Bounds on the magnetization curve of the spin-1/2 Heisenberg antiferromagnet on the pendant-spin dice lattice, J = (1, 1, 1/4)

Spins 1/2 sit on the infinite dice lattice with one extra site hanging from every site. Its 2D cell has six sites (A, B1, B2, C1, C2, D), and B1(1,0) is B1 shifted by (1,0) cells. Each cell's nine bonds form three symmetry classes:
class 1, J₁ = 1: A–B1, A–B1(1,0), A–B1(0,1), A–B2, A–B2(−1,0), A–B2(0,−1) (making a connected net)
class 2, J₂ = 1: B1–C2, B2–C1 (to the pendant sites, making dimers)
class 3, J₃ = 1/4: A–D (to the pendant sites, making dimers)
H = Σ J Sᵢ·Sⱼ − h Σ Sᶻᵢ counts each bond once, with ħ = 1. Bound the ground-state energy per site e at every h ≥ 0, and the field h* at which all spins become polarized.

Decimal bounds and ranges are rounded outwards (lower ends down, upper ends up). Gaps and the trial energy's size come from the rounded bounds.

Let c₁, c₂, c₃ be the mean of ⟨S·S⟩ over each class, and m that of ⟨Sᶻ⟩, which by site letter is m = (1/6)m(A) + (1/3)m(B) + (1/3)m(C) + (1/6)m(D). Then e = c₁ + (1/3)c₂ + (1/24)c₃ − hm. A piece with total spin T has Tᶻ ≤ T, so any rising line under its levels, plotted against T, is an operator inequality in Tᶻ. Averaged over the piece's symmetry copies, it holds for these means in any state. S₁, S₂, … are a piece's spins as listed, and a sum of spins shares its letter with its quantum number.

The bond A–B1 has levels −3/4, 1/4 at T = 0, 1, so c₁ ≥ max[−3/4, m(A) + m(B) − 3/4].
The bond B1–C2 likewise gives c₂ ≥ max[−3/4, m(B) + m(C) − 3/4].
The bond A–D likewise gives c₃ ≥ max[−3/4, m(A) + m(D) − 3/4].
(a) On the six-arm star {A, B1, B2, B1(1,0), B1(0,1), B2(−1,0), B2(0,−1)}, K = S₂+…+S₇ and T = S₁+K give S₁·K = (1/2)T(T+1) − (1/2)K(K+1) − 3/8. Its lowest level for each T is −1, −3/2, −2, 3/2 at T = 1/2, 3/2, 5/2, 7/2, and Tᶻ averages to m(A) + 6m(B). So
  6c₁ ≥ max[−2, (7/2)m(A) + 21m(B) − 43/4].
(b) On the square {A, A(1,0), B2, B1(1,0)} (opposite corners first), K = S₁+S₂, L = S₃+S₄ and T = K+L give K·L = (1/2)T(T+1) − (1/2)L(L+1) − (1/2)K(K+1). Its lowest level for each T is −2, −1, 1 at T = 0, 1, 2, and Tᶻ averages to 2m(A) + 2m(B). So
  4c₁ ≥ max[−2, 2m(A) + 2m(B) − 2, 4m(A) + 4m(B) − 3].
(c) On the four-arm star {B1, A, C2, A(−1,0), A(0,−1)}, K = S₂+S₃+S₄+S₅ and T = S₁+K give S₁·K = (1/2)T(T+1) − (1/2)K(K+1) − 3/8. Its lowest level for each T is −1, −3/2, 1 at T = 1/2, 3/2, 5/2, and Tᶻ averages to 3m(A) + m(B) + m(C). So
  3c₁ + c₂ ≥ max[−3/2, (15/2)m(A) + (5/2)m(B) + (5/2)m(C) − 21/4].

Minimizing e under these, with c₁ ≤ 1/4, c₂ ≤ 1/4, c₃ ≤ 1/4, |m(A)| ≤ 1/2, |m(B)| ≤ 1/2, |m(C)| ≤ 1/2 and |m(D)| ≤ 1/2, gives a broken line:
h | optimal c₁, c₂, c₃ | optimal m(A), m(B), m(C), m(D) | e ≥
0 to 1/4 | −1/3, −1/2, −3/4 | −1/10, 13/30, −11/60, 1/10 | −17/32 − (1/12)h
1/4 to 13/12 | −1/3, −1/2, 1/6 | 5/12, −1/12, 1/3, 1/2 | −71/144 − (17/72)h
13/12 to 7/4 | −1/3, −7/24, 1/8 | 3/8, −1/24, 1/2, 1/2 | −245/576 − (43/144)h
7/4 to 56/17 | −1/3, 11/60, −7/20 | −1/10, 13/30, 1/2, 1/2 | −413/1440 − (17/45)h
56/17 to 91/16 | −1/4, 5/28, −5/28 | 1/14, 3/7, 1/2, 1/2 | −19/96 − (17/42)h
above 91/16 | 1/4, 1/4, 1/4 | 1/2, 1/2, 1/2, 1/2 | 11/32 − (1/2)h
As e is concave in h, and its slope is at least −1/2, only the corners need proof, each by a positive combination of the inequalities. For example:
  h = 0: e = (1/24)c₃ + (1/3)(3c₁ + c₂) ≥ −1/32 − 1/2 = −17/32
  h = 7/4: e = (1/4)(−m(C)) + (1/4)(−m(D)) + (1/3)(c₂ − m(B) − m(C)) + (1/24)(c₃ − m(A) − m(D)) + (1/2)c₁ + (1/4)(2c₁ − m(A) − m(B)) ≥ −1/8 − 1/8 − 1/4 − 1/32 − 1/6 − 1/4 = −91/96
  h = 91/16: e = (25/16)(−m(C)) + (29/32)(−m(D)) + (31/40)(c₁ − m(A) − m(B)) + (1/3)(c₂ − m(B) − m(C)) + (1/24)(c₃ − m(A) − m(D)) + (3/160)(12c₁ − 7m(A) − 42m(B)) ≥ −25/32 − 29/64 − 93/160 − 1/4 − 1/32 − 129/320 = −5/2

Trial states give upper bounds. In the cone state the spins have azimuth 0° at A, 180° at B1, 180° at B2, 0° at C1, 0° at C2, 180° at D in every cell, and one polar angle θ. So e ≤ −(11/32) sin²θ + (11/32) cos²θ − (1/2)h cos θ, which is least at cos θ = (4/11)h, up to 1.
State 1 has A, C1 and C2 down and the rest up: c₁ = −1/4, c₂ = −1/4, c₃ = −1/4 and m = 0, so e ≤ −11/32.
State 2 has B1 and B2 down and the rest up: c₁ = −1/4, c₂ = −1/4, c₃ = 1/4 and m = 1/6, so e ≤ −31/96 − (1/6)h.
State 3 has A down and the rest up: c₁ = −1/4, c₂ = 1/4, c₃ = −1/4 and m = 1/3, so e ≤ −17/96 − (1/3)h.
State 4 has all spins up: c₁ = 1/4, c₂ = 1/4, c₃ = 1/4 and m = 1/2, so e ≤ 11/32 − (1/2)h.

The pieces are added one at a time below. Gaps are relative to 0.343, the size of the trial energy at h = 0. The last column is what the inequalities allow once e is at most the trial energy, before that is rounded.
h | e ≥ from bonds | with (a) | with (b) | with (c) | e ≤ | gap | m over its saturated value
0 | −1.032 | −0.615 | −0.615 | −0.532 | −0.343 (state 1) | 55% | ≤ 0.70
1 | −1.157 | −0.740 | −0.740 | −0.730 | −0.510 (state 3) | 64% | ≤ 0.85
2 | −1.365 | −1.066 | −1.043 | −1.043 | −0.843 (state 3) | 58% | 0.33 to 0.90
3 | −1.698 | −1.455 | −1.421 | −1.421 | −1.177 (state 3) | 71% | 0.45 to 0.99
4 | −2.032 | −1.844 | −1.817 | −1.817 | −1.656 (state 4) | 47% | 0.62 to 1.00
5 | −2.365 | −2.233 | −2.222 | −2.222 | −2.156 (state 4) | 19% | 0.74 to 1.00

Above h = 91/16 the lower bound equals the polarized state's energy, so h* ≤ 91/16. The cone is lower than that state up to h = 11/4. Small tilts εu, with u = 9, −5, −5, 1, 1, 0 on A, B1, B2, C1, C2, D, do better. As Σ(uᵢ − uⱼ)² is 1176, 72 and 81 by class, they change a cell's energy by ε²/2 times hΣSᵢuᵢ² − ΣJSᵢSⱼ(uᵢ − uⱼ)² = (133/2)h − 5073/16, which is negative for h < 267/56. So 4.767 ≤ h* ≤ 5.688.